Second-order perturbation theory made rigorous: a lower bound on the ¹P° energy of Fe²²⁺

In Fe²²⁺, N = 4 electrons move around a fixed nucleus of charge Z = 26. In atomic units their nonrelativistic Hamiltonian is H = Σ h_i + Σ 1/r_ij, with h = −½∇² − Z/r and the second sum over the 6 pairs. We bound E, the lowest energy with total spin S = 0, orbital angular momentum L = 1 and odd parity, in the continuum and not just in a basis set. H conserves those and the z components of S and L, so we fix them all. States and levels of H always mean those of this sector. Working is shown rounded, but the final bounds have been verified in interval arithmetic from the exact integrals. Bounds on E are rounded outwards, and the windows between them come from the printed numbers. Some other working uses unrounded values, so its last digits may not match, and a number printed as zero may only be small.

Shells and pairs
The levels of h are −Z²/2n², which is −338 for the K shell (1s) and −84.5 for the L shell (2s and 2p). Call everything orthogonal to them external, or X. There h ≥ −Z²/18 = −37.56. The lowest occupation of the shells is K²L², with a one-electron energy of −(5/4)Z² = −845. Its only ¹P° term comes from the configuration 1s² 2s 2p. Call it Φ. Here are the hydrogenic pair states ψ, with the mean number of pairs that Φ has in each. The last column is the squared norm of the part of ψ/r₁₂ in which both electrons are external.
pair | number | ⟨r₁₂⟩ | ⟨1/r₁₂⟩ | both external
1s² ¹S | 1 | 0.08413 | 16.25 | 130
1s2s ¹S | 1/2 | 0.2373 | 6.027 | 24.6
1s2s ³S | 3/2 | 0.2408 | 4.886 | 0.668
1s2p ¹P° | 1/2 | 0.1965 | 6.757 | 12.8
1s2p ³P° | 3/2 | 0.2070 | 5.869 | 2.96
2s2p ¹P° | 1 | 0.2587 | 4.977 | 8.67

The upper bound
Summed over the pairs, the repulsion is 16.25 + (1/2)·6.027 + (3/2)·4.886 + (1/2)·6.757 + (3/2)·5.869 + 4.977 = 43.75, so the hydrogenic state has the energy −801.25. With Z − q in place of Z in its orbitals, it has −(5/4)(Z² − q²) + 1.683(Z − q). That is least at q = 0.673, and gives E ≤ −801.81. Hydrogenic orbitals with the separate charges 25.7 for 1s, 24.7 for 2s and 24.1 for 2p, made orthogonal in order of n, give E ≤ −802.16.

Floors under the other states
Bazley's inequality says that 1/r₁₂ ≥ Π(Π r₁₂ Π)⁻¹Π for any projector Π on pair states. For each pair we may choose Π according to where the other electrons are, since that commutes with everything that acts on the pair. Take Π to project on the KK, KL or LL pair states, whichever makes the number of K electrons 2. The resulting Hamiltonian conserves the occupation of the shells. With two K electrons, each pair within the K and L shells keeps a repulsion of 1/⟨r₁₂⟩. All other pairs keep nothing.

In K²LX, the K and L electrons must have spin 1/2. Of such terms, 1s² 2s ²S keeps the least repulsion, 11.89 + (1/2)·4.214 + (3/2)·4.152 = 20.22. In the same way, each other occupation that occurs in the sector has a floor under its energy.
occupation | one-electron energy ≥ | lowest term | repulsion kept | floor
K²LX | −798.06 | 1s² 2s ²S | 20.22 | −777.83
K²X² | −751.11 | 1s² ¹S | 11.89 | −739.23
KL³ | −591.50 | – | 0 | −591.50
KL²X | −544.56 | – | 0 | −544.56
KLX² | −497.61 | – | 0 | −497.61
L⁴ | −338.00 | – | 0 | −338.00
L³X | −291.06 | – | 0 | −291.06
L²X² | −244.11 | – | 0 | −244.11
Of the remaining occupations that symmetry doesn't rule out, KX³ has the lowest floor, −450.67.
Φ itself keeps a repulsion of 33.88, for an energy of −811.12. So far, then, E ≥ −811.13.

Treating Φ exactly
We needn't give up any repulsion in Φ. Let μ = ⟨Φ|H|Φ⟩ = −801.25, and let R = (H − μ)Φ be the residual. Divide the states orthogonal to Φ into parts, such that H is at least the operator that equals μ + g_c on part c, and let w_c be the squared norm of R in that part. For a state aΦ + Σ χ_c, completing the square in each χ_c gives
⟨H − μ + x⟩ ≥ x|a|² + Σ [2 Re(a⟨χ_c|R⟩) + (x + g_c)|χ_c|²] ≥ [x − Σ w_c/(x + g_c)]|a|².
So E ≥ μ − x whenever every x + g_c is positive and x ≥ Σ w_c/(x + g_c). This is the Feshbach–Schur, or Löwdin, bound. Each gap g_c is a floor less μ.

Since Φ is an eigenstate of Σ h_i, R is just the part of (Σ 1/r_ij)Φ that is orthogonal to Φ. Its weight in KLX² is (1/2)·24.6 + (3/2)·0.668 + (1/2)·12.8 + (3/2)·2.96 = 24.1. Its weight in K²LX can be estimated from the spherical mean Y(r) of the potential that an outer electron feels from the others. The external part of Y times its orbital has a squared norm of ⟨Y²⟩ less the part within K and L, which is 303.0 − 252.6 = 50.5 for 2s and 329.0 − 283.6 = 45.4 for 2p. That adds up to 95.8 over the outer electrons, and with exchange and the other moves it is 74.2. Its whole squared norm is the variance σ² = 304, and the lowest gap is g = 23.41. Temple's inequality would give x = σ²/g = 13.0. Our inequality with a single part needs x(x + 23.41) = 304, or x = 9.29. But not all of R lies at the lowest floor. With one part for each occupation, x = 3.46:
part | weight w | gap g | w/(x + g)
K²LX | 74.2 | 23.41 | 2.76
K²X² | 8.67 | 62.02 | 0.13
KL³ | 12.0 | 209.7 | 0.06
KL²X | 48.9 | 256.7 | 0.19
KLX² | 24.1 | 303.6 | 0.08
L⁴ | 0.394 | 463.2 | 0.00
L³X | 5.94 | 510.2 | 0.01
L²X² | 130 | 557.1 | 0.23

Step 1
We can divide a part further by the hydrogenic shell n of its external electrons, counting the continuum as n = ∞. Beyond shell n, each has h ≥ −Z²/2(n + 1)². At each step we try separating the next shell wherever we can, as far as n = 4 for one external electron and n = 3 for two.

Fixing the angular momentum l of a lone external electron fixes the parity of the others and limits their L, which can rule out their lowest term. In each part of K²LX that isn't yet divided by l, we try separating the l with the most weight among those that would raise the floor.

The Hamiltonian H′ behind the floors discards D = H − H′ ≥ 0, whose mean in Φ is Δ = 43.75 − 33.88 = 9.87. With P = |Φ⟩⟨Φ|, our bound amounts to dropping (1 − P)D(1 − P). If we drop (1 − τP)D(1 − τP) instead, R is multiplied by τ, and Φ loses (1 − τ)²Δ. Writing s = Σ w_c/(x + g_c), the condition becomes x ≥ (1 − τ)²Δ + τ²s, which at the best τ is x ≥ sΔ/(s + Δ).

Of the seven divisions that we try, we list the best two.
try | x falls by
separate n = 3 in K²LX | 0.69
separate l = 0 in K²LX | 0.07
use the discarded repulsion | 0.85
So we use the discarded repulsion. Then x = 2.61, with s = 3.55.

Step 2
Of the seven divisions that we try, we list the best three.
try | x falls by
separate n = 3 in K²LX | 0.43
separate l = 0 in K²LX | 0.04
separate n = 3 in K²X² | 0.02
So we separate n = 3 in K²LX. Then x = 2.19, with:
part | weight w | gap g | w/(x + g)
K²LX with n = 3 for X | 22.2 | 23.41 | 0.87
K²LX with n ≥ 4 for X | 52.1 | 39.84 | 1.24

Step 3
The floors don't need any repulsion in Φ. So where Π would put a pair's electron back in the L shell to make K²L², we can instead project on pairs with that electron in shell n = 3. The largest eigenvalue of r₁₂ is under 13.62/Z with a K partner and 16.81/Z with an L partner, so that shell's floor in K²LX rises by 26(2/13.62 + 1/16.81) = 5.36. But Φ then keeps only its KK repulsion, so Δ grows to 31.87.

Of the eight divisions that we try, we list the best three.
try | x falls by
separate n = 4 in K²LX | 0.10
separate l = 0 in K²LX with n ≥ 4 for X | 0.01
separate n = 3 in K²X² | 0.02
let the n = 3 electron of K²LX feel the repulsion | −0.25
So we separate n = 4 in K²LX. Then x = 2.09, with:
part | weight w | gap g | w/(x + g)
K²LX with n = 4 for X | 6.47 | 39.84 | 0.15
K²LX with n ≥ 5 for X | 45.6 | 47.45 | 0.92

Step 4
Of the eight divisions that we try, we list the best three.
try | x falls by
separate l = 0 in K²LX with n = 3 for X | 0.01
separate l = 0 in K²LX with n ≥ 5 for X | 0.01
separate n = 3 in K²X² | 0.02
let the n = 3 electron of K²LX feel the repulsion | −0.22
We keep a try only if it lowers x by at least 1.2%, before rounding. Here none does, so we stop.

The proof
Take x = 2.09. The lowest gap of any state is 23.41, so every x + g_c is positive, and Σ w_c/(x + g_c) = 22.156/25.504 + 6.4669/41.935 + 45.597/49.540 + 8.6736/64.113 + 12.050/211.84 + 48.860/258.78 + 24.120/305.73 + 0.39398/465.34 + 5.9449/512.28 + 129.51/559.23 = 2.647. With Δ = 9.873, that makes sΔ/(s + Δ) = 2.088 ≤ x. So E ≥ μ − 2.09, with μ ≥ −801.25.

Result
−803.34 ≤ E ≤ −802.16. The window of 1.18 is 2.7% of the hydrogenic state's repulsion, where Bazley's inequality alone left 8.97. For comparison, we try the hydrogenic states of four other terms, each at its best q. Only 1s² 2s² with 1s² 2p² ¹S comes out below our window. It has a repulsion of 1.559Z, so with q = 0.624 its energy is at most −804.94. That proves that the lowest ¹P° state lies at least 1.60 above the lowest ¹S state.